An SU(N) antiferromagnet on a graph of six sites and eleven bonds

Each site has one of N colours A, B, …, and Pᵢⱼ swaps two sites. Enclose the lowest eigenvalue E₀ of
  (a) H = 3P₁₂ + 2P₁₃ + P₁₄ + P₂₄ + 2P₂₅ + P₃₄ + P₃₅ + 2P₃₆ + P₄₅ + P₄₆ + 2P₅₆, with N = 3
  (b) H = 3P₁₂ + 2P₁₃ + 4P₁₄ + 3P₂₄ + 3P₂₅ + 2P₃₄ + 4P₃₅ + 2P₃₆ + 2P₄₅ + 3P₄₆ + 4P₅₆, with N = 4
  (c) H = 4P₁₂ + P₁₃ + 3P₁₄ + 3P₂₄ + P₂₅ + 4P₃₄ + 3P₃₅ + 3P₃₆ + 4P₄₅ + 4P₄₆ + 3P₅₆, with N = 4

Bounds are rounded outwards (lower ones down, upper ones up). Percentages come from the rounded numbers as printed.

(a) Each swap is ±1, so E₀ ≥ −17. A group of sites is classified by Young diagrams of at most N rows, written by their row lengths. The sum of the swaps of a new site with the group equals the content of the new box, its column minus its row (Jucys and Murphy). Too few colours forbid the lowest contents. The swaps of two new sites with a group add up to their two contents minus their own swap, which must be 1 if their boxes share a row and −1 if they share a column. Split H into the left sides of
  P₁₂ + P₁₃ + P₂₅ + P₃₅ ≥ −2: adding 1 and 5 to {2, 3} gives at least 1 − 2 − 1 from (1, 1), −1 + 0 − 1 from (2)
  P₁₂ + P₁₃ + P₁₄ ≥ −2: site 1's box has content at least 1 − N = −2
  P₁₂ + P₂₄ + P₂₅ ≥ −2: site 2's box has content at least −2
  P₃₄ + P₃₆ + P₄₅ + P₅₆ ≥ −2: adding 3 and 5 to {4, 6} gives at least 1 − 2 − 1 from (1, 1), −1 + 0 − 1 from (2)
  P₃₆ + P₄₆ + P₅₆ ≥ −2: site 6's box has content at least −2
The shared terms add up: 1 + 1 + 1 = 3 for P₁₂; 1 + 1 = 2 for P₁₃, P₂₅, P₃₆, P₅₆. So E₀ ≥ −10.

For an upper bound, take the antisymmetric states of colours ABC on sites 1, 2 and 4; ABC on sites 3, 5 and 6. A swap is −1 within a group, and between groups its mean is the chance that the two colours agree. So ⟨H⟩ = 3·(−1) + 2·(1/3) − 1 − 1 + 2·(1/3) + 1/3 − 1 + 2·(−1) + 1/3 + 1/3 + 2·(−1) = −23/3 ≤ −7.6666.

Hence −10 ≤ E₀ ≤ −7.6666, a gap of 18% of the trial energy's depth below the spectrum's mean (at 17/3). Numerically (uncertified) E₀ ≈ −8.7115, so the lower bound has 55% of the slack.

(b) Each swap is ±1, so E₀ ≥ −32. Split H into the left sides of
  P₁₂ + P₁₃ + P₁₄ + P₂₅ + P₃₅ + P₄₅ ≥ −4: adding 1 and 5 to {2, 3, 4} gives at least 1 − 3 − 1 from (1, 1, 1), −2 − 3 + 1 from (2, 1), −1 + 0 − 1 from (3)
  P₁₃ + P₃₅ + P₃₆ + P₁₄ + P₄₅ + P₄₆ ≥ −4: adding 3 and 4 to {1, 5, 6} gives at least 1 − 3 − 1 from (1, 1, 1), −2 − 3 + 1 from (2, 1), −1 + 0 − 1 from (3)
  2(P₂₄ + P₃₄ + P₄₆ + P₂₅ + P₃₅ + P₅₆) ≥ −8: adding 4 and 5 to {2, 3, 6} gives at least 1 − 3 − 1 from (1, 1, 1), −2 − 3 + 1 from (2, 1), −1 + 0 − 1 from (3)
  2P₁₂ + 2P₁₄ + P₂₄ + P₃₆ + 2P₅₆ ≥ −8
Here 2 + 1 = 3 for P₁₂; 2 + 1 + 1 = 4 for P₁₄; 1 + 2 = 3 for P₂₄, P₂₅, P₄₆; 1 + 1 = 2 for P₃₆, P₁₃, P₄₅; 2 + 2 = 4 for P₅₆; 1 + 1 + 2 = 4 for P₃₅. So E₀ ≥ −24.

For an upper bound, take the antisymmetric states of colours ABC on sites 1, 2 and 4; ACD on sites 3, 5 and 6. So ⟨H⟩ = 3·(−1) + 2·(2/9) + 4·(−1) + 3·(−1) + 3·(2/9) + 2·(2/9) + 4·(−1) + 2·(−1) + 2·(2/9) + 3·(2/9) + 4·(−1) = −52/3 ≤ −17.3333.

Hence −24 ≤ E₀ ≤ −17.3333, a gap of 26% of the trial energy's depth below the spectrum's mean (at 8). Numerically E₀ ≈ −20.5964, so the lower bound has 51% of the slack.

(c) Each swap is ±1, so E₀ ≥ −33. Split H into the left sides of
  P₃₄ + P₃₆ + P₄₅ + P₅₆ ≥ −4: adding 3 and 5 to {4, 6} gives at least −2 − 3 + 1 from (1, 1), −1 + 0 − 1 from (2)
  P₁₃ + P₃₅ + P₃₆ + P₁₄ + P₄₅ + P₄₆ ≥ −4: adding 3 and 4 to {1, 5, 6} gives at least 1 − 3 − 1 from (1, 1, 1), −2 − 3 + 1 from (2, 1), −1 + 0 − 1 from (3)
  P₂₄ + P₃₄ + P₄₆ + P₂₅ + P₃₅ + P₅₆ ≥ −4: adding 4 and 5 to {2, 3, 6} gives at least 1 − 3 − 1 from (1, 1, 1), −2 − 3 + 1 from (2, 1), −1 + 0 − 1 from (3)
  2(P₁₄ + P₂₄ + P₃₄ + P₄₅ + P₄₆) ≥ −6: site 4's box has content at least −3
  4P₁₂ + P₃₅ + P₃₆ + P₅₆ ≥ −7
Here 1 + 1 + 1 = 3 for P₃₅, P₃₆, P₅₆; 1 + 1 + 2 = 4 for P₃₄, P₄₅, P₄₆; 1 + 2 = 3 for P₁₄, P₂₄. So E₀ ≥ −25.

For an upper bound, take the antisymmetric states of colours AB on sites 1 and 2; ABCD on sites 3, 4, 5 and 6. So ⟨H⟩ = 4·(−1) + 1/4 + 3·(1/4) + 3·(1/4) + 1/4 + 4·(−1) + 3·(−1) + 3·(−1) + 4·(−1) + 4·(−1) + 3·(−1) = −23.

Hence −25 ≤ E₀ ≤ −23, a gap of 6.4% of the trial energy's depth below the spectrum's mean (at 33/4). Numerically E₀ ≈ −24.0093, so the upper bound has 50% of the slack.